A particle in a wavy disc with the harmonics 1, 2 and 5

A hard wall follows (1.5ρ cos t, ρ sin t), with ρ = 1 + 0.15 cos t − 0.1 cos 2t + 0.05 cos 5t. Bound the lowest eigenvalue λ of the continuum −∇² inside.

Bounds, including those on the sums u and v, are rounded outwards (lower ones down, upper ones up). Percentages come from the printed bounds.

The area is 1.52625π, so Faber–Krahn gives λ ≥ 3.789. In polar coordinates, these two sums solve −∇²ψ = k²ψ exactly, for k = 1.96 and 2:

u = J₀(1.96r) + 0.34 J₁(1.96r) cos θ + 0.35 J₂(1.96r) cos 2θ − 0.07 J₃(1.96r) cos 3θ − 0.18 J₄(1.96r) cos 4θ + 3.1 J₅(1.96r) cos 5θ − 5.7 J₆(1.96r) cos 6θ + 24 J₇(1.96r) cos 7θ
v = J₀(2r) + 0.38 J₁(2r) cos θ + 0.28 J₂(2r) cos 2θ + 0.01 J₃(2r) cos 3θ − 0.43 J₄(2r) cos 4θ + 3.2 J₅(2r) cos 5θ − 6.2 J₆(2r) cos 6θ + 22 J₇(2r) cos 7θ

Along the part of the wall that symmetry doesn't repeat, with each term rounded to four decimals and left out if that gives zero:

t | r, θ | u on the wall | v on the wall
0° | 1.650, 0.0° | −0.3288 + 0.0842 + 0.1687 − 0.0244 − 0.0296 + 0.1820 − 0.0965 + 0.0987 = 0.0543 | −0.3443 + 0.0839 + 0.1338 + 0.0036 − 0.0749 + 0.2039 − 0.1166 + 0.1027 = −0.0079
15° | 1.577, 10.1° | −0.2891 + 0.1020 + 0.1597 − 0.0196 − 0.0197 + 0.0958 − 0.0371 + 0.0242 = 0.0162 | −0.3076 + 0.1047 + 0.1274 + 0.0029 − 0.0500 + 0.1075 − 0.0449 + 0.0252 = −0.0348
30° | 1.443, 21.1° | −0.1964 + 0.1270 + 0.1245 − 0.0088 − 0.0020 − 0.0273 + 0.0280 − 0.0352 = 0.0098 | −0.2189 + 0.1349 + 0.1003 + 0.0013 − 0.0051 − 0.0307 + 0.0340 − 0.0368 = −0.0210
45° | 1.365, 33.7° | −0.1314 + 0.1271 + 0.0629 + 0.0034 + 0.0117 − 0.0799 + 0.0324 − 0.0163 = 0.0099 | −0.1555 + 0.1367 + 0.0509 − 0.0005 + 0.0298 − 0.0901 + 0.0393 − 0.0171 = −0.0065
60° | 1.317, 49.1° | −0.0884 + 0.1059 − 0.0228 + 0.0137 + 0.0142 − 0.0289 − 0.0120 + 0.0221 = 0.0038 | −0.1131 + 0.1147 − 0.0185 − 0.0020 + 0.0362 − 0.0326 − 0.0146 + 0.0232 = −0.0067
75° | 1.222, 68.1° | 0.0052 + 0.0661 − 0.1087 + 0.0126 − 0.0005 + 0.0470 − 0.0125 − 0.0063 = 0.0029 | −0.0200 + 0.0723 − 0.0885 − 0.0019 − 0.0012 + 0.0531 − 0.0153 − 0.0066 = −0.0081
90° | 1.100, 90.0° | 0.1350 − 0.1352 − 0.0080 + 0.0105 = 0.0023 | 0.1104 − 0.1106 − 0.0205 + 0.0128 = −0.0079
105° | 1.040, 111.9° | 0.2012 − 0.0728 − 0.0913 − 0.0086 − 0.0003 − 0.0225 − 0.0051 + 0.0022 = 0.0028 | 0.1774 − 0.0808 − 0.0749 + 0.0013 − 0.0007 − 0.0255 − 0.0062 + 0.0023 = −0.0071
120° | 1.088, 130.9° | 0.1478 − 0.1257 − 0.0191 − 0.0089 + 0.0074 + 0.0122 − 0.0041 − 0.0062 = 0.0034 | 0.1233 − 0.1391 − 0.0156 + 0.0013 + 0.0189 + 0.0138 − 0.0050 − 0.0065 = −0.0089
135° | 1.185, 146.3° | 0.0438 − 0.1516 + 0.0562 − 0.0025 + 0.0073 + 0.0425 + 0.0148 + 0.0064 = 0.0169 | 0.0186 − 0.1665 + 0.0459 + 0.0004 + 0.0186 + 0.0480 + 0.0180 + 0.0067 = −0.0103
150° | 1.202, 158.9° | 0.0258 − 0.1680 + 0.1100 + 0.0060 − 0.0011 + 0.0122 + 0.0102 + 0.0106 = 0.0057 | 0.0006 − 0.1842 + 0.0897 − 0.0009 − 0.0028 + 0.0138 + 0.0125 + 0.0111 = −0.0602
165° | 1.112, 169.9° | 0.1217 − 0.1870 + 0.1284 + 0.0096 − 0.0063 − 0.0206 − 0.0055 − 0.0024 = 0.0379 | 0.0970 − 0.2066 + 0.1050 − 0.0014 − 0.0162 − 0.0233 − 0.0067 − 0.0026 = −0.0548
180° | 1.050, 180.0° | 0.1906 − 0.1946 + 0.1280 + 0.0097 − 0.0068 − 0.0249 − 0.0081 − 0.0051 = 0.0888 | 0.1666 − 0.2160 + 0.1049 − 0.0015 − 0.0174 − 0.0283 − 0.0098 − 0.0053 = −0.0068

A fine grid with a bound on the second derivative proves u ≥ 0.0016 and v ≤ −0.0063 on the whole wall. As v(0) = 1, a nodal domain of v lies inside, so λ ≤ 2² = 4. If u were negative somewhere inside, that nodal domain would have the level 1.96², and so by Faber–Krahn an area of at least 1.505π. For r ≤ 0.2, |Jₘ(x)| ≤ (x/2)ᵐ/m! gives u ≥ J₀(0.392) − 0.074 > 0. The remaining area 1.48625π is too small. So u is positive, and by Barta λ ≥ 1.96² = 3.8416. Linear programs for the coefficients, which must leave a margin for the gaps in the grid, give:

highest order | lower | upper | gap/upper | time
0 | 2.12 | 5.35 | 60% | 0.3 s
1 | 2.79 | 4.78 | 42% | 0.3 s
2 | 3.55 | 4.21 | 16% | 0.4 s
4 | 3.60 | 4.20 | 14% | 0.5 s
7 | 3.862 | 3.957 | 2.4% | 0.6 s
11 | 3.876 | 3.942 | 1.7% | 1.1 s
17 | 3.895 | 3.926 | 0.79% | 1.4 s

The best lower bound, 3.895, beats Faber–Krahn by 2.8%.